Two-electron density-matrix bounds for quartet BeP at 4.2 Å, (7e, 8o)

The bond is stretched from 2.09 to 4.2 Å. H is the Coulomb Hamiltonian of 7 electrons in the 8 natural orbitals of a ⁴A₂ CASSCF/cc-pVDZ solution, with 6 inner orbitals (4 a₁, 1 b₁, 1 b₂) kept full. This finite model is defined by its integrals in double precision, and its lower bounds say nothing about the continuum.

Orbitals (C2v labels; outer means beyond the valence shells):
1 (a₁): P 3sσ
2 (a₁): Be 2sσ
3 (a₁): P 3pσ
4 (b₁), 5 (b₂): P 3pπ
6 (a₁): Be 2pσ
7 (b₁), 8 (b₂): outer P dπ

The determinant Φ with occupations |22111000⟩ and unpaired spins up lies at −355.2799 hartree. E is H's lowest quartet eigenvalue, in millihartree (mEh) from there, and −E will be called the correlation energy. How closely does each positivity condition bound E, and what does it forbid?

Energy bounds are rounded outwards (lower ones down, upper ones up). The gaps and percentages that follow come from the printed numbers, and are rounded down where marked ≥.

⟨H⟩ is linear in the one- and two-electron density matrices (the moments), so its minimum under conditions that every state obeys is a lower bound, here certified in interval arithmetic. The minimizing moments are called the optimum. With annihilators a, occupations n = a†a and their total N, ⟨B†B⟩ ≥ 0 for any linear combination B of monomials aa (D), a†a† (Q) or a†a (G). For aaa (T1) or a†aa (T2), the three-electron terms cancel in ⟨B†B + BB†⟩ ≥ 0. With S_z = S = 3/2, the sum rules are ⟨X(N↑ − 5)⟩ = ⟨X(N↓ − 2)⟩ = ⟨XS₊⟩ = 0 for X = 1 or a†a. They fix 10 ↑↑, 10 ↑↓ and 1 ↓↓ electron pairs, and 3, 18 and 15 hole pairs. The 876 distinct moments fill blocks of these sizes.
operators | A₁ | A₂ | B₁ | B₂
D, Q, ΔS_z = 0 | 24 | 8 | 16 | 16
D, Q, ΔS_z = ±1 | 8 | 4 | 8 | 8
G, ΔS_z = 0 | 48 | 16 | 32 | 32
G, ΔS_z = ±1 | 24 | 8 | 16 | 16
T1, ΔS_z = ±1/2 | 64 | 48 | 56 | 56
T1, ΔS_z = ±3/2 | 12 | 16 | 14 | 14
T2, ΔS_z = ±1/2 | 224 | 144 | 184 | 184
T2, ΔS_z = ±3/2 | 64 | 48 | 56 | 56

H couples Φ by V = 78 mEh to a function with occupations |20111200⟩ that lies Δ = 326 above it, so those two alone reach about Δ/2 − √(V² + Δ²/4) = −18. Full CI (352 ⁴A₂ functions) gives a state Ψ with the leading weights |22111000⟩ 0.926, |20111200⟩ 0.049, |12021010⟩ 0.0050, |12012001⟩ 0.0050, |12201010⟩ 0.0047, |12210001⟩ 0.0047 and occupations 1.976, 1.896, 1.000, 1.000, 1.000, 0.103, 0.012, 0.012. Ψ proves E ≤ −42.8477 and is numerically exact, so a lower bound's gap to that is its own slack. Among cheaper upper bounds, CISD (83 functions) gives −41.23, CISDT (220 functions) gives −41.31 and CISDTQ (330 functions) gives −42.8449, with excitations counted by orbital occupations.

In the ladder, Pauli caps each spin orbital at one electron. An eigenvalue is the least value of a condition's mean square over B with coefficients of norm 1, and the last column has those below −10⁻⁵ of the next two conditions, at each optimum.
conditions | E ≥ | gap | gap over −E | seconds | eigenvalues
D | −2249 | 2206.1523 | 5149% | 0.3 | Q −2.5, G −10
D+Pauli | −1272 | 1229.1523 | 2869% | 0.3 | Q −1.0, G −3.7
DQ | −257 | 214.1523 | 500% | 0.3 | G −0.54, T1 −0.33
DG | −46.72 | 3.8723 | 9.0% | 0.5 | Q −0.0057, T1 −0.011
DQG | −46.12 | 3.2723 | 7.6% | 0.5 | T1 −0.012, T2 −0.021
DQG+T1 | −43.553 | 0.7053 | 1.6% | 1 | T2 −0.0021
DQG+T2 | −42.8534 | 0.0057 | 0.013% | 6.8 | –
DQG+T1+T2 | −42.8534 | 0.0057 | 0.013% | 7.6 | –

D alone lets orbital 2 [Be 2sσ] hold 3.47 electrons, and Pauli closes 44% of the D gap.

The D+Pauli optimum violates Q, for example on orbitals 2 [Be 2sσ] and 6 [Be 2pσ]. For B = a†₂↑a†₆↑, B†B = (1−n₂↑)(1−n₆↑) = 1 − n₂↑ − n₆↑ + n₂↑n₆↑ has the rounded mean 0.000 in Ψ, but −0.989 in that optimum. In all, Q closes 83% of the D+Pauli gap. Imposing this inequality alone gives E ≥ −1024, or 24% of the gain from Q. All of Q on these 2 orbitals gives E ≥ −898, or 37% of that gain.

The DQ optimum violates G, for example on orbitals 2 [Be 2sσ] and 3 [P 3pσ]. For B = a†₃↑a₂↓, B†B = n₂↓(1−n₃↑) = n₂↓ − n₂↓n₃↑ has the mean 0.010 in Ψ, but −0.214 in that optimum. In all, G closes 98% of the DQ gap. Imposing this inequality alone gains next to nothing. All of G on these 2 orbitals gains next to nothing.

The DG optimum violates Q, for example on orbitals 2 [Be 2sσ] and 6 [Be 2pσ]. Take B₁ = a†₆↑a†₆↓ and B₂ = a†₂↑a†₂↓.
rounded mean of | Ψ | DG
B₁†B₁ = (1−n₆↑)(1−n₆↓) = 1 − n₆↑ − n₆↓ + n₆↑n₆↓ | 0.9477 | 0.9320
B₂†B₂ = (1−n₂↑)(1−n₂↓) = 1 − n₂↑ − n₂↓ + n₂↑n₂↓ | 0.0513 | 0.0457
B₁†B₂ = a₆↓a₆↑a†₂↑a†₂↓ = a†₂↑a†₂↓a₆↓a₆↑ | −0.2186 | −0.2131
In the last column the cross term's size exceeds the Cauchy–Schwarz limit √(0.9320×0.0457) = 0.2064. For B = B₁ + 4B₂, ⟨B†B⟩ = 0.9320 + 16×0.0457 − 8×0.2131 = −0.0416, against 0.0197 in Ψ. In all, Q closes 15% of the DG gap. Imposing this 2×2 block alone gives E ≥ −46.63, or 15% of the gain from Q. All of Q on these 2 orbitals gives E ≥ −46.63, or 15% of that gain.

The DQG optimum violates T1, for example on orbitals 1 [P 3sσ], 2 [Be 2sσ], 3 [P 3pσ] and 6 [Be 2pσ]. Take B₁ = a₃↑a₂↓a₁↓ and B₂ = a₆↑a₃↓a₁↓ (braces are anticommutators).
rounded mean of | Ψ | DQG
{B₁†, B₁} = n₁↓n₂↓n₃↑ + (1−n₁↓)(1−n₂↓)(1−n₃↑) = 1 − n₁↓ − n₂↓ − n₃↑ + n₁↓n₂↓ + n₁↓n₃↑ + n₂↓n₃↑ | 0.928 | 0.938
{B₂†, B₂} = n₁↓n₃↓n₆↑ + (1−n₁↓)(1−n₃↓)(1−n₆↑) | 0.013 | 0.002
{B₁†, B₂} = [n₁↓ + (1−n₁↓)]a†₂↓a†₃↑a₆↑a₃↓ = a†₂↓a†₃↑a₆↑a₃↓ | −0.013 | −0.091
In the last column the cross term's size exceeds the Cauchy–Schwarz limit √(0.938×0.002) = 0.043. For B = B₁ + 7B₂, ⟨B†B + BB†⟩ = 0.938 + 49×0.002 − 14×0.091 = −0.238, against 1.383 in Ψ. In all, T1 closes 78% of the DQG gap. Imposing this 2×2 block alone gives E ≥ −46.05, or 2.7% of the gain from T1. All of T1 on these 4 orbitals gives E ≥ −45.85, or 11% of that gain.

The DQG optimum violates T2, for example on orbitals 1 [P 3sσ], 2 [Be 2sσ], 3 [P 3pσ] and 6 [Be 2pσ]. Take B₁ = a†₆↑a₂↓a₁↓ and B₂ = a†₃↑a₃↓a₁↓.
rounded mean of | Ψ | DQG
{B₁†, B₁} = n₁↓n₂↓(1−n₆↑) + (1−n₁↓)(1−n₂↓)n₆↑ = n₆↑ + n₁↓n₂↓ − n₁↓n₆↑ − n₂↓n₆↑ | 0.928 | 0.938
{B₂†, B₂} = n₁↓(1−n₃↑)n₃↓ + (1−n₁↓)n₃↑(1−n₃↓) | 0.002 | 0.000
{B₁†, B₂} = −[n₁↓ + (1−n₁↓)]a†₂↓a†₃↑a₆↑a₃↓ = −a†₂↓a†₃↑a₆↑a₃↓ | 0.013 | 0.091
In the last column B₂ has a mean square of about zero, which by Cauchy–Schwarz leaves no room for such a cross term. For B = B₁ − 7B₂, ⟨B†B + BB†⟩ = 0.938 + 49×0.000 − 14×0.091 = −0.336, against 0.844 in Ψ. In all, T2 closes 99.8% of the DQG gap. Imposing this 2×2 block alone gives E ≥ −45.94, or 5.5% of the gain from T2. All of T2 on these 4 orbitals gives E ≥ −45.74, or 12% of that gain.

T2 closes 99.2% of the DQG+T1 gap. Its eigenvalue −0.0021 at that optimum belongs to B = 0.38 n₁↓a₃↑ + 0.35 n₃↑a₆↑ − 0.34 a†₁↓a₆↓a₃↑ + 0.28 n₃↓a₃↑ − 0.23 n₄↓a₃↑ + …

The optima's moments, here and above, are uncertified. In this selection, n with no arrow counts both spins, and S is an orbital's spin.
rounded mean of | Ψ | DQG+T1+T2 | DQG+T1 | DQG | DQ
n₁ | 1.976 | 1.976 | 1.976 | 1.979 | 1.887
n₂ | 1.896 | 1.896 | 1.891 | 1.874 | 1.003
n₃ | 1.000 | 1.000 | 1.000 | 1.001 | 1.005
n₄, n₅ | 1.000 | 1.000 | 0.999 | 0.998 | 0.999
n₆ | 0.103 | 0.103 | 0.108 | 0.123 | 0.994
n₇, n₈ | 0.012 | 0.012 | 0.013 | 0.014 | 0.057
a†₆↑a†₆↓a₂↓a₂↑ | −0.219 | −0.219 | −0.217 | −0.213 | 0.001
a†₇↑a†₇↓a₁↓a₁↑ | −0.027 | −0.027 | −0.028 | −0.032 | −0.075
a†₄↑a†₄↓a₃↓a₃↑ | −0.005 | −0.005 | −0.005 | −0.002 | 0.000
S₄·S₅ | 0.245 | 0.245 | 0.244 | 0.238 | 0.229
S₃·S₄ | 0.244 | 0.244 | 0.244 | 0.245 | 0.184

So −42.8534 ≤ E ≤ −42.8477. CISD provably holds at least 41.23/46.12 ≥ 89.3% of the correlation energy by DQG, and 41.23/42.8534 ≥ 96.2% by DQG+T1+T2.